Ground-state bootstrap of coupled anharmonic modes

On the whole of ℝ⁴, with ħ = 1, H = ½(p_x² + p_y² + p_z² + p_w²) + V and
  V = −2x² + x⁴ + y² + 0.1y⁴ + 0.5z² + z⁴ + w² + 0.5w⁴ + 0.25x²w² − xw + y²w − 0.5y²z².
Bound the ground energy E₀ on both sides.

Bounds, including derived ones, are rounded outwards (lower ones down, upper ones up). Widths, growth factors and percentages come from the printed numbers.

The ground state is invariant under z → −z and y → −y. The partial derivatives of V are
  V_x = 4x³ + 0.5xw² − 4x − w
  V_y = 0.4y³ − yz² + 2yw + 2y
  V_z = −y²z + 4z³ + z
  V_w = 0.5x²w + 2w³ + y² − x + 2w
Stationarity, ⟨[H, O]⟩ = 0, gives
  O = xp_x: ⟨p_x²⟩ = 4⟨x⁴⟩ + 0.5⟨x²w²⟩ − 4⟨x²⟩ − ⟨xw⟩
  O = yp_y: ⟨p_y²⟩ = 0.4⟨y⁴⟩ − ⟨y²z²⟩ + 2⟨y²w⟩ + 2⟨y²⟩
  O = zp_z: ⟨p_z²⟩ = −⟨y²z²⟩ + 4⟨z⁴⟩ + ⟨z²⟩
  O = wp_w: ⟨p_w²⟩ = 0.5⟨x²w²⟩ + 2⟨w⁴⟩ + ⟨y²w⟩ − ⟨xw⟩ + 2⟨w²⟩
  O = p_x: 4⟨x³⟩ + 0.5⟨xw²⟩ − 4⟨x⟩ − ⟨w⟩ = 0
  O = p_w: 0.5⟨x²w⟩ + 2⟨w³⟩ + ⟨y²⟩ − ⟨x⟩ + 2⟨w⟩ = 0
So E₀ = ⟨ε⟩, with ε = 3x⁴ + 0.75x²w² + 0.3y⁴ − 1.5y²z² + 3z⁴ + 1.5w⁴ + 2.5y²w − 4x² − 2xw + 2y² + z² + 2w².

Every state has ⟨O†O⟩ ≥ 0, and the ground state also has ⟨O†[H, O]⟩ ≥ 0, as O cannot lower its energy. For O = ∂_x + W, with a polynomial W, these are ⟨P⟩ ≥ 0 and ⟨N⟩ ≥ 0, where
  P = xV_x + W² − W_x, N = ½V_xx − 2WV_x + 0.5|∇W|², and likewise in the other variables.

From below:
  O = ∂_x + 0.09 + 0.58x − 0.43w − 0.08x² − 0.04xw + 0.12y² − 0.21z²: P₁ = 4.0064x⁴ + 0.0064x³w − 0.0192x²y² + 0.0336x²z² + 0.5016x²w² − 0.0096xy²w + 0.0168xz²w + 0.0144y⁴ − 0.0504y²z² + 0.0441z⁴ − 0.0928x³ + 0.0224x²w + 0.1392xy² − 0.2436xz² + 0.0344xw² − 0.1032y²w + 0.1806z²w − 3.678x² − 1.506xw + 0.0216y² − 0.0378z² + 0.1849w² + 0.2644x − 0.0374w − 0.5719
  O = ∂_y + 1.3y + 0.04xy + 0.45yw: P₂ = 0.0016x²y² + 0.036xy²w + 0.4y⁴ − y²z² + 0.2025y²w² + 0.104xy² + 3.17y²w + 3.69y² − 0.04x − 0.45w − 1.3
  O = ∂_z + 1.4z + 0.03xz + 0.15zw: P₃ = 0.0009x²z² + 0.009xz²w − y²z² + 4z⁴ + 0.0225z²w² + 0.084xz² + 0.42z²w + 2.96z² − 0.03x − 0.15w − 1.4
  O = ∂_w + 0.18 − 0.44x + 1.7w − 0.04x² − 0.04xw + 0.28y² − 0.17z² − 0.1w²: P₄ = 0.0016x⁴ + 0.0032x³w − 0.0224x²y² + 0.0136x²z² + 0.5096x²w² − 0.0224xy²w + 0.0136xz²w + 0.008xw³ + 0.0784y⁴ − 0.0952y²z² − 0.056y²w² + 0.0289z⁴ + 0.034z²w² + 2.01w⁴ + 0.0352x³ − 0.1008x²w − 0.2464xy² + 0.1496xz² − 0.048xw² + 1.952y²w − 0.578z²w − 0.34w³ + 0.1792x² − 2.5104xw + 0.1008y² − 0.0612z² + 4.854w² − 0.1184x + 0.812w − 1.6676
  ε − 0.5P₁ − 0.5P₂ − 0.5P₃ − 0.5P₄ = 0.996x⁴ − 0.0048x³w + 0.02x²y² − 0.02405x²z² + 0.2444x²w² − 0.002xy²w − 0.0197xz²w − 0.004xw³ + 0.0536y⁴ − 0.4272y²z² − 0.07325y²w² + 0.9635z⁴ − 0.02825z²w² + 0.495w⁴ + 0.0288x³ + 0.0392x²w + 0.0016xy² + 0.005xz² + 0.0068xw² − 0.0094y²w − 0.0113z²w + 0.17w³ − 2.2506x² + 0.0082xw + 0.0938y² − 0.4305z² − 0.51945w² − 0.038x − 0.0873w + 2.46975
This equals 1.04 + vᵀGv, where the positive pivots of G's Gaussian elimination show that it is a sum of squares:
  v = (w², z², y², xw, x², w, x, 1), G = [0.495, −0.014125, −0.036625, −0.002, 0.114, 0.085, 0.0016, −0.274; −0.014125, 0.9635, −0.2136, −0.00985, −0.012025, −0.00565, 0.0025, −0.21525; −0.036625, −0.2136, 0.0536, −0.001, 0.01, −0.0047, 0.0008, 0.0469; −0.002, −0.00985, −0.001, 0.0164, −0.0024, 0.0018, 0.00108, 0.0074; 0.114, −0.012025, 0.01, −0.0024, 0.996, 0.01852, 0.0144, −1.13; 0.085, −0.00565, −0.0047, 0.0018, 0.01852, 0.02855, −0.0033, −0.04365; 0.0016, 0.0025, 0.0008, 0.00108, 0.0144, −0.0033, 0.0094, −0.019; −0.274, −0.21525, 0.0469, 0.0074, −1.13, −0.04365, −0.019, 1.42975], pivots ≈ 0.50, 0.96, 0.0031, 0.013, 0.86, 0.013, 0.0064, 0.036
Hence E₀ ≥ 1.04.

From above:
  O = ∂_x + 2.1x − 0.2w: N₅ = −16.8x⁴ + 1.6x³w − 2.1x²w² + 0.2xw³ + 22.8x² + 2.6xw − 0.15w² + 0.225
  O = ∂_y + 2.3y: N₆ = −1.84y⁴ + 4.6y²z² − 9.2y²w − 8.6y² − 0.5z² + w + 3.645
  O = ∂_z + 3.6z: N₇ = 7.2y²z² − 28.8z⁴ − 0.5y² − 1.2z² + 6.98
  O = ∂_w − 0.2x + 3.5w: N₈ = 0.2x³w − 3.5x²w² + 0.8xw³ − 14w⁴ + 0.4xy² − 7y²w − 0.15x² + 7.8xw − 11w² + 7.145
  −ε − 0.2N₅ − 0.4N₆ − 0.3N₇ − 0.2N₈ − 0.3V_w = 0.36x⁴ − 0.36x³w + 0.37x²w² − 0.2xw³ + 0.436y⁴ − 2.5y²z² + 5.64z⁴ + 1.3w⁴ − 0.15x²w − 0.08xy² + 2.58y²w − 0.6w³ − 0.53x² − 0.08xw + 1.29y² − 0.44z² + 0.23w² + 0.3x − w − 5.026
This equals −6 + Σ vᵀGv:
  v = (w², z², y², xw, x², w, x, 1), G = [1.3, 0, −0.33415, −0.1, 0.0994, −0.3, −0.0341, −0.4746; 0, 5.64, −1.25, 0, 0, 0, 0, −0.22; −0.33415, −1.25, 0.436, 0, 0, 0.3471, −0.04, −0.021; −0.1, 0, 0, 0.1712, −0.18, 0.0341, −0.00128, 0.1719; 0.0994, 0, 0, −0.18, 0.36, −0.07372, 0, −0.3193; −0.3, 0, 0.3471, 0.0341, −0.07372, 1.1792, −0.2119, −0.5; −0.0341, 0, −0.04, −0.00128, 0, −0.2119, 0.1086, 0.15; −0.4746, −0.22, −0.021, 0.1719, −0.3193, −0.5, 0.15, 0.974], pivots ≈ 1.3, 5.6, 0.073, 0.15, 0.17, 0.033, 0.052, 0.096
  v = (yw, y), G = [0.6683, 0.9429; 0.9429, 1.332], pivots ≈ 0.67, 0.0017
Hence E₀ ≤ 6.

Give weight 1 to x, y, z and w and weight 2 to each momentum. Both conditions, for all O up to a total weight, and stationarity, for products of two such O, form a semidefinite program in the moments. Its least and greatest ⟨H⟩ bound E₀, and its duals are checked exactly. The width between the bounds is relative to the zero-point energy, E₀ − min V ≈ 3.35.

constraints | free moments | lower | upper | width | seconds
⟨V⟩ with position moments only | 29 | −1.1950 | none | — | 0.06
weight 2, without ⟨O†[H, O]⟩ ≥ 0 | 26 | 1.10 | none | — | 0.08
weight 2 (19 operators) | 40 | 1.10 | 4.73 | 1.1 | 0.1
weight 3 (55 operators) | 140 | 2.111 | 2.44 | 0.098 | 1
weight 4 (140 operators) | 332 | 2.15423 | 2.229 | 0.022 | 44

Trial states give E₀ ≤ 2.222 (Hartree product) and E₀ ≤ 2.15488 (15 oscillator states a variable).

With constraints left out at weight 3, each bound's distance from the opposite end of the best interval, [2.15423, 2.15488], grows by the factor in brackets:

restriction | lower | upper
momenta appear in no product | 2.093 (×1.4) | 3.46 (×4.6)
no O above weight 2 mixes variables | 2.00 (×3.5) | 2.62 (×1.6)
no O above weight 2 mixes three variables | 2.111 (×1.0) | 2.44 (×1.0)
no O of weight 3 acts on x | 1.37 (×18) | 2.48 (×1.1)
no O of weight 3 acts on w | 1.94 (×4.9) | 2.74 (×2.0)

The same constraints bound other means. The further columns are uncertified.

mean of | certified at weight 3 | a loose optimum at weight 2, without ⟨O†[H, O]⟩ ≥ 0 | Hartree product state
x | [−0.6, 0.6] | −0.0073 | −0.19
w | [−0.26, 0.05] | −0.089 | −0.15
x² | [0.44, 0.81] | 1.09 | 0.57
y² | [0.350, 0.449] | 0.43 | 0.37
z² | [0.258, 0.276] | 0.36 | 0.27
w² | [0.270, 0.341] | 0.38 | 0.28
xw | [0.05, 0.23] | 0.29 | 0.029
z²w² | [0.069, 0.116] | 0.15 | 0.074
y²w² | [0.09, 0.26] | 0.21 | 0.10

The covariance of x and w is in [−0.11, 0.39], which leaves its sign open. The variance of y is at least 0.35, so the dipole sum rule makes its polarizability at least 4 × 0.35² ≥ 0.490. A Gaussian with variances 0.43, 0.36, 0.26 and 0.26, centred at (−0.09, 0, 0, −0.12), gives E₀ ≤ 2.347, above the best upper bound by 5.7% of the zero-point energy.